Barta's bound for the XXZ model on a polyhedron of 9 quadrilaterals and 2 hexagons

For 15 spins 1/2, H = Σ (SᵢˣSⱼˣ + SᵢʸSⱼʸ + 0.5 SᵢᶻSⱼᶻ) over 24 bonds: the path 1–2–…–15, 1–4, 1–14, 2–13, 3–8, 4–7, 5–14, 6–9, 8–11, 10–15, 12–15. Bound the lowest energy E with total Sᶻ = 1/2, and the step from E to the lowest energy with Sᶻ = 3/2.

Bounds are rounded outwards (lower ones down, upper ones up) unless marked “about”, and the stars' minima are rounded down. Errors and the step's range come from the printed bounds.

Rotating the sublattice {2,4,6,8,10,12,14} by π about z (Marshall) makes every exchange element −1/2, so E ≥ min Hψ/ψ for any ψ > 0 on the 6435 configurations with 7 spins down. If a counts antiparallel bonds, ψ = 1 has Hψ/ψ = 3 − 0.75a. As a is at most 24 and averages 24×2×7×8/(15×14) = 64/5, −15 ≤ E ≤ −6.600.

Take ψ = tᵃ with t = 1.2. Exchanging an antiparallel bond's spins adds −½t^(the change in a) to the diagonal energy. The worst configuration at each a:
a | configurations | down spins of the worst | Hψ/ψ
24 | 1 | {2,4,6,8,10,12,14} | −3 − ½(12t⁻⁴ + 12t⁻⁵) ≥ −8.305
21 | 8 | {1,3,5,9,11,13,15} | −2.25 − ½(2t⁻² + 6t⁻³ + 9t⁻⁴ + 4t⁻⁵) ≥ −7.655
20 | 13 | {2,4,6,8,11,14,15} | −2 − ½(4 + 2t⁻¹ + 2t⁻² + 4t⁻³ + 4t⁻⁴ + 4t⁻⁵) ≥ −8.454
19 | 38 | {1,3,6,8,10,12,14} | −1.75 − ½(2t + 2 + 3t⁻¹ + 3t⁻² + 3t⁻³ + 6t⁻⁴) ≥ −8.557
18 | 93 | {1,2,5,6,8,10,12} | −1.5 − ½(4t + 3 + 4t⁻² + 2t⁻³ + 3t⁻⁴ + 2t⁻⁵) ≥ −8.493
17 | 220 | {3,4,6,10,11,13,14} | −1.25 − ½(2t + 6 + 4t⁻¹ + 2t⁻² + 2t⁻³ + t⁻⁴) ≥ −8.631
16 | 373 | {1,2,5,6,8,11,15} | −1 − ½(t² + 2t + 5 + 5t⁻¹ + 2t⁻² + t⁻³) ≥ −8.488
15 | 638 | {1,3,6,8,11,14,15} | −0.75 − ½(t³ + 5t + 6 + 3t⁻²) ≥ −8.656
14 | 975 | {3,4,5,9,10,12,13} | −0.5 − ½(2t³ + 4t + 8) ≥ −8.628
13 | 1154 | {1,5,8,9,11,13,14} | −0.25 − ½(t⁵ + 2t³ + 2t + 8) ≥ −8.423
12 | 1115 | {3,4,5,8,11,14,15} | −½(2t⁴ + 2t³ + 4t + 4) ≥ −8.202
11 | 826 | {1,4,7,8,11,12,13} | 0.25 − ½(3t⁴ + 2t³ + 4t + 2) ≥ −7.989
10 | 559 | {2,3,6,8,9,12,13} | 0.5 − ½(2t⁵ + 2t⁴ + 2t² + 2t + 2) ≥ −7.702
9 | 240 | {3,4,7,8,11,12,13} | 0.75 − ½(t⁵ + 3t⁴ + 3t³ + t² + 1) ≥ −7.417
8 | 121 | {2,3,7,8,11,12,13} | 1 − ½(2t⁵ + 3t⁴ + t³ + t² + t) ≥ −6.783
7 | 42 | {1,2,3,4,7,8,11} | 1.25 − ½(3t⁵ + 2t⁴ + 2t²) ≥ −5.997
6 | 17 | {3,8…12,15} | 1.5 − ½(2t⁵ + 2t⁴ + t³ + t²) ≥ −4.646
5 | 2 | {3…9} | 1.75 − ½(3t⁵ + 2t⁴) ≥ −4.057
So E ≥ −8.656. Raising t worsens the row a = 15, and lowering it a = 17. Numerically, those values of a hold 15% and 13% of the true state's weight.

For comparison, a star of d bonds with Sᶻ = m has its lowest level at −Δ/4 − ½√((d+1)²/4 + (Δ² − 1)m²) if |m| ≤ (d − 1)/2, where Δ = 0.5 is the zz coupling. Its polarized states, at Δd/4, lie higher. H is the sum of the stars of 3 and 4 bonds around {2,4,6,8,10,12,14}, with the minima −0.125 − 4/4 and −0.125 − ½√(2.5² − 0.75×0.5²), so E ≥ −4×1.125 − 3×1.357 = −8.571.

The eigenvector certifies −7.71653 ≤ E ≤ −7.71652. Barta's and Rayleigh's bounds, each optimized, with parameters counted after symmetry and errors relative to that upper end:
  tᵃ (1 parameter): −8.645 (12%) and −7.570 (1.9%)
  a factor per bond and site (19 parameters, 0.1 s): −8.452 (9.5%) and −7.584 (1.7%)
  + pairs at distance 2 (39 parameters, 0.6 s): −8.219 (6.5%) and −7.675 (0.54%)
  + all pairs (55 parameters, 1 s): −8.050 (4.3%) and −7.692 (0.32%)
Rayleigh's best t is about 1.253, and at its unrounded value Barta's bound is about −9.0.

With 6 spins down, such functions give [−7.552, −7.242]. So by them alone the step lies between −7.552 + 7.692 = 0.14 and −7.242 + 8.05 = 0.808. That sector's eigenvector certifies [−7.25465, −7.25464], and the two eigenvectors narrow the difference to [0.46187, 0.46189].